The spinless Salpeter equation for a particle of mass 2 in a sum of two powers

In the continuum in three dimensions (ħ = c = 1), H = √(p² + 4) + V(r), with V = r^(3/2) − 0.2/r. Bound the lowest level E for ℓ = 0, 1 and 3. Gaps are relative to the kinetic energy, without the rest mass.

Bounds are rounded outwards (lower ones down, upper ones up). Gaps and other percentages come from the printed numbers.

Two local substitutes for the root give lower bounds. One is Herbst's inequality, which in the sector ℓ is |p| ≥ C/r with C = 2Γ(ℓ/2 + 1)²/Γ(ℓ/2 + ½)². It's applied after √(p² + 4) ≥ s|p| + 2√(1 − s²) for any s in [0, 1]. The other uses that the square root is operator monotone: for any φ(r), 4 + p² ≥ M = 4 + φ′ + (2ℓ + 2)φ/r − φ², so H ≥ V + √M if M ≥ 0. From above, the root lies below each tangent (4 + p² + μ²)/(2μ), which gives a Schrödinger operator, and Ritz's method can take it exactly in momentum space. All bounds are proved in interval arithmetic. Brackets show the gap to the best bound on the other side.

For ℓ = 0, where the kinetic energy is about 0.804 (uncertified):
- With C = 2/π and s = 0.6, V + 0.6C/r ≥ 0.7051, with its minimum at r ≈ 0.43, and the mass adds about 1.6000, so E ≥ 2.305 (86%).
- φ = 0.5/r gives M = 0.25/r² + 4 and E ≥ 2.092 (112%), tightest at r ≈ 0.34.
- φ = 0.18/r + 3.21r e^(−0.5r) gives M = 0.1476/r² + 4 + 8.4744e^(−0.5r) − 1.605r e^(−0.5r) − 10.3041r²e^(−r) and E ≥ 2.925 (8.6%), tightest at r ≈ 0.22 and 0.96.
- φ = 0.1/r + 3.24r e^(−0.5r) + 2.2r e^(−5r) gives M = 0.09/r² + 4 + 9.072e^(−0.5r) − 1.62r e^(−0.5r) − 10.4976r²e^(−r) + 6.16e^(−5r) − 11r e^(−5r) − 14.256r²e^(−5.5r) − 4.84r²e^(−10r) and E ≥ 2.949 (5.6%), tightest at r ≈ 0.77.
- The best φ solves a Klein–Gordon problem: a validated node count shows 4 + p² ≥ max(2.97 − V, 0)², so E ≥ 2.970 (3.0%).
- The nonrelativistic tangent μ = 2 adds 2 to the level of p²/4 + V, at most 1.1821, so E ≤ 3.183 (26%).
- The tangent μ = 2.78 adds about 2.1094 to the level of p²/5.56 + V, at most 0.9500, so E ≤ 3.060 (11%).
- The radial function e^(−2.2r) has ⟨V⟩ ≈ 0.1901 and ⟨p²⟩ = 4.84, so Jensen's inequality would put its kinetic term below 2.9733. Its momentum density, ∝ p²/(p² + 4.84)⁴, gives about 2.8351, so E ≤ 3.026 (7.0%).
- Polynomials of 4, 6 and 8 terms times e^(−6r) give E ≤ 3.01205, 2.99453 and 2.99434 (3.1 s).
So 2.970 ≤ E ≤ 2.99434, a gap of 3.0%. The last Ritz step gained 0.78% of that.

For ℓ = 1, where the kinetic energy is about 1.09 (uncertified):
- With C = π/2 and s = 0.7, V + 0.7C/r ≥ 1.839, with its minimum at r ≈ 0.82, and the mass adds about 1.428, so E ≥ 3.26 (55%).
- φ = 1.5/r gives M = 2.25/r² + 4 and E ≥ 3.20 (61%), tightest at r ≈ 0.79.
- φ = 0.1/r + 10.32r/(4 + r²) gives M = 0.29/r² + 4 + 49.536/(4 + r²) − 127.1424r²/(4 + r²)² and E ≥ 3.814 (4.2%), tightest at r ≈ 0.33 and 1.1.
- φ = 0.12/r + 9r/(4 + r²) + 6.6r/(25 + r²) gives M = 0.3456/r² + 4 + 42.84/(4 + r²) + 31.416/(25 + r²) − 99r²/(4 + r²)² − 118.8r²/((25 + r²)(4 + r²)) − 56.76r²/(25 + r²)² and E ≥ 3.825 (3.2%), tightest at r ≈ 0.40 and 1.1.
- The best φ gives E ≥ 3.846 (1.3%).
- The nonrelativistic tangent μ = 2 adds 2 to the level of p²/4 + V, at most 2.1511, so E ≤ 4.152 (28%).
- The tangent μ = 3.1 adds about 2.1952 to the level of p²/6.2 + V, at most 1.7217, so E ≤ 3.917 (6.5%).
- The radial function r e^(−2.6r) has ⟨V⟩ ≈ 0.75159 and ⟨p²⟩ = 6.76, so Jensen's inequality would put its kinetic term below 3.2803. Its momentum density, ∝ p⁴/(p² + 6.76)⁶, gives about 3.15845, so E ≤ 3.911 (6.0%).
- Polynomials of 4, 6 and 8 terms times r e^(−5r) give E ≤ 3.85991, 3.85987 and 3.85986 (3.1 s).
So 3.846 ≤ E ≤ 3.85986, a gap of 1.3%. The last Ritz step gained under 0.1% of that.

For ℓ = 3, where the kinetic energy is about 1.72 (uncertified):
- With C = 9π/8 and s = 0.82, V + 0.82C/r ≥ 3.555, with its minimum at r ≈ 1.3, and the mass adds about 1.1447, so E ≥ 4.69 (29%).
- φ = 4/r gives M = 12/r² + 4 and E ≥ 4.65 (31%), tightest at r ≈ 1.2.
- φ = 0.03/r + 12.5r/(4 + r²) gives M = 0.2091/r² + 4 + 111.75/(4 + r²) − 181.25r²/(4 + r²)² and E ≥ 5.097 (5.5%), tightest at r ≈ 1.4.
- φ = 0.9/r + 20r/(4 + r²) − 4.91r/(1 + r²) gives M = 5.49/r² + 4 − 35.352/(1 + r²) + 144/(4 + r²) − 14.2881r²/(1 + r²)² + 196.4r²/((1 + r²)(4 + r²)) − 440r²/(4 + r²)² and E ≥ 5.159 (1.9%), tightest at r ≈ 0.87 and 1.6.
- The best φ gives E ≥ 5.1818 (0.55%).
- The nonrelativistic tangent μ = 2 adds 2 to the level of p²/4 + V, at most 3.79213, so E ≤ 5.7922 (35%).
- The tangent μ = 3.7 adds about 2.39054 to the level of p²/7.4 + V, at most 2.85874, so E ≤ 5.2493 (3.9%).
- The radial function r³ e^(−3.3r) has ⟨V⟩ ≈ 1.492678 and ⟨p²⟩ = 10.89, so Jensen's inequality would put its kinetic term below 3.85876. Its momentum density, ∝ p⁸/(p² + 10.89)¹⁰, gives about 3.748924, so E ≤ 5.2417 (3.5%).
- Polynomials of 4, 6 and 8 terms times r³ e^(−6r) give E ≤ 5.193378, 5.191326 and 5.191321 (3.3 s).
So 5.1818 ≤ E ≤ 5.191321, a gap of 0.55%. The last Ritz step gained under 0.1% of that.

The step from ℓ = 0 to ℓ = 1 is therefore between 0.851 and 0.890.